Two equal rooms joined by one door

The hard box 0 < x < 14, 0 < y < 10 has a thin hard wall at x = 7, open for 2 < y < 4. Bound the lowest levels of the continuum −∇².

Bounds, including those on the lowest level's shift, are rounded outwards (lower ones down, upper ones up). Gaps and the shift come from the printed numbers.

Without the wall, the first levels are 37π²/2450 = 0.1491 and 149π²/4900 = 0.30012. With the door shut, the first is 149π²/4900 = 0.30012. At energy E, the mode sin qy with q = mπ/10 has κ = √(q² − E), and with unit value at the wall and zero at both ends, its slope drops there by D = 2κ coth 7κ.

Weinstein's method lowers the levels by relaxing ψ = 0 on the wall to the single condition ∫gψ dy = 0. Take g = 1 on (0, 1.75), 8 on (1.75, 2), 12 on (4, 4.25) and 2 on (4.25, 10), so that G = ∫g sin qy dy = [1 + 7 cos(7q/4) − 8 cos(2q) + 12 cos(4q) − 10 cos(17q/4) − 2 cos(10q)]/q. At E = 0.278:

m | κ | D | G | G²/D ≤
1 | 0.42344i | −4.721 | 12.319 | −32.14
2 | 0.34174 | 0.6950 | −1.7385 | 4.35
3 | 0.7812 | 1.562 | 1.814 | 2.11
4 | 1.1407 | 2.281 | −0.646 | 0.19
5 | 1.4797 | 2.959 | 4.644 | 7.29
6 | 1.8097 | 3.619 | 2.032 | 1.15
7 | 2.135 | 4.270 | 0.187 | 0.01
8 | 2.4573 | 4.915 | −4.875 | 4.84
9 | 2.778 | 5.556 | −2.354 | 1.00
10 | 3.097 | 6.194 | 0.280 | 0.02

The later terms add at most 10.57, for a total of at most −0.61. A negative total means that the constraint removes the one level below E, so λ₁ ≥ 0.278. From above, let ψ solve −∇²ψ = Eψ in each room. Across the door it is piecewise linear, with 0 at the ends and 5 at 2.5, 6 at 3 and 6 at 3.5. Its transform is F = [−10 sin(2q) + 8 sin(5q/2) + 2 sin(3q) + 12 sin(7q/2) − 12 sin(4q)]/q². At E = 0.289:

m | κ | D | F | F²D ≤
1 | 0.4362384i | −9.898 | 6.854 | −464.9
2 | 0.3252 | 0.6643 | 7.716 | 39.6
3 | 0.7741 | 1.548 | 2.185 | 7.4
4 | 1.136 | 2.272 | −4.467 | 45.4
5 | 1.476 | 2.952 | −6.542 | 126.4
6 | 1.8067 | 3.613 | −3.097 | 34.7
7 | 2.1324 | 4.265 | 1.917 | 15.7
8 | 2.455 | 4.910 | 4.040 | 80.2
9 | 2.776 | 5.552 | 2.391 | 31.8
10 | 3.0953 | 6.191 | −0.405 | 1.1

The later terms add at most 74.1, for a total of at most −8.5. This has the sign of ∫|∇ψ|² − Eψ², so λ₁ ≤ 0.289. With several functions of each kind the sums become matrices, whose negative eigenvalues count the levels. The first row below starts afresh, with a constant g on each piece of wall and a single hat function in each door, and later rows subdivide these, most finely near the wall's tips. Levels that the first row already fixes to within 0.05% are left out.

functions g, ψ | λ₁ | λ₃ | λ₅ | λ₁'s gap/shift | time
2, 1 | 0.262 to 0.291 | 0.513 to 0.583 | 0.746 to 0.861 | 222% | 0.2 s
8, 5 | 0.2853 to 0.2879 | 0.5699 to 0.5779 | 0.834 to 0.846 | 20% | 0.2 s
15, 9 | 0.28672 to 0.28726 | 0.5757 to 0.5770 | 0.8400 to 0.8426 | 4.1% | 0.2 s
30, 19 | 0.287001 to 0.287053 | 0.5764 to 0.5767 | 0.8413 to 0.8416 | 0.40% | 0.2 s

The shift of λ₁ from the shut room is 0.01306 to 0.01312, and the table divides by the first. This shift is also the splitting from the lowest odd state, since that ignores the door.